Lower bounds from spin-reflection positivity for a pentagonal antiprism in the attractive Hubbard model

The 10 sites have one orbital each, and the 20 bonds are 1–2–…–10, 1–3, 1–9, 1–10, 2–4, 2–10, 3–5, 4–6, 5–7, 6–8, 7–9 and 8–10. The Hamiltonian is H = −t Σ hᵢⱼ + U Σ nᵢ↑nᵢ↓, where hᵢⱼ = Σσ (c†ᵢσ cⱼσ + h.c.) hops along a bond. Here t = 1 and U = −4, so energies are in units of t.

E(N) is the lowest energy of this finite lattice model with N electrons. We certify E(8) and its even neighbours.

Bounds are rounded outwards (lower ones down, upper ones up), unless marked ≈. Differences and percentages come from the printed numbers, and errors marked < are rounded up.

Every multiplet of 8 electrons has a state with four of each spin. Its amplitudes form a 210×210 matrix W, indexed by the up and down occupations a and b. H acts as L(W) = TW + WT + D∘W, where T is the one-body operator for four spinless fermions, ∘ multiplies entries and D(a, b) = −4a·b. So D is minus a Gram matrix.

Replacing a Hermitian W by |W| can't raise that term and changes no other, so some lowest state has W₀ ⪰ 0 (Lieb). If W ≻ 0 and L(W) ⪰ eW, then E(8) tr(W₀W) = tr(W₀L(W)) ≥ e tr(W₀W). This matrix form of Barta's bound needs only 210×210 factorizations for 44,100 amplitudes. The one-electron levels are −4, −2.236 (twice), 0, 1 (four times) and 2.236 (twice). W = 1 has L(W) = 2T − 16, so the lowest four give e ≈ 2×(−8.472) − 16 = −32.944. The best determinant found gives −23.73503 and a converged Lanczos vector −25.43337. Errors below are measured from the latter, as shares of the correlation energy between the two, 1.69834.

The matrix exp(−βT) is a number-projected BCS state, and multiplying its entries by exp(−gD), a Gutzwiller factor, keeps it positive. With tr W² = 1 and δ = 10⁻⁷ added to the diagonal, the largest e and the Rayleigh quotient bracket E(8) (a dash is below −100):

β | g = 0 | g = 0.05 | g = 0.1 | g = 0.2 | g = 0.3
0.3 | [−27.1, −24.0] | [−27.7, −23.4] | [−28.3, −22.6] | [−29.4, −20.9] | [−30.3, −19.5]
0.5 | [−53, −24.90] | [−26.33, −24.90] | [−26.9, −24.52] | [−28.1, −23.0] | [−29.2, −21.2]
0.7 | [–, −24.74] | [−36, −25.18] | [−26.07, −25.17] | [−27.3, −24.0] | [−28.4, −22.3]
1.5 | [–, −23.9] | [−60, −24.82] | [−34.7, −25.28] | [−30.8, −24.98] | [−29.4, −23.5]
3 | [–, −23.4] | [−82, −24.43] | [−58, −24.97] | [−41, −24.91] | [−35.4, −23.6]
10 | [–, −23.3] | [–, −24.2] | [–, −24.82] | [–, −24.81] | [–, −23.6]

The best lower bound here, at β = 0.7 and g = 0.1, errs by 37%, and the best upper bound, at β = 1.5 and g = 0.1, by 9.0%. The latter state's own lower bound is worse than that of W = 1. Lanczos vectors grown from W = 1 needn't be positive, so δ is tuned for their lower bounds.

steps | least eigenvalue of W | δ | E(8) ≥ | error | E(8) ≤ | error
4 | −0.01 | 0.03 | −27.01 | 93% | −24.568 | 51%
8 | −0.002 | 0.1 | −26.64 | 71% | −25.363 | 4.1%
12 | −3×10⁻⁴ | 0.01 | −25.83 | 23% | −25.4308 | 0.15%
16 | 4×10⁻⁴ | 0.001 | −25.500 | 3.9% | −25.43328 | 0.0053%
24 | 5×10⁻⁴ | 10⁻⁵ | −25.4347 | 0.078% | −25.43337 | <0.0006%

After 53 Lanczos steps, W's eigenvalues begin 0.743, 0.281, 0.281, 0.250 and 0.250. With δ = 10⁻⁷ it proves −25.43339 ≤ E(8) ≤ −25.43337, in 0.09 s. Other sectors go the same way.

N | size of W | free electrons | E(N) ≥ | E(N) ≤ | E(N) − E(N − 2)
2 | 10 | −8.000 | −8.7196 | −8.7195 | –
4 | 45 | −12.472 | −15.4468 | −15.4466 | [−6.7273, −6.7270]
6 | 120 | −16.944 | −21.8356 | −21.8355 | [−6.3890, −6.3887]
8 | 210 | −16.944 | −25.4334 | −25.4333 | [−3.5979, −3.5977]
10 | 252 | −14.944 | −28.4750 | −28.4749 | [−3.0417, −3.0415]
12 | 210 | −12.944 | −31.3037 | −31.3036 | [−2.8288, −2.8286]

So at N = 8 the next pair costs 0.5560 to 0.5564 more than the last, against 2.000 for free electrons.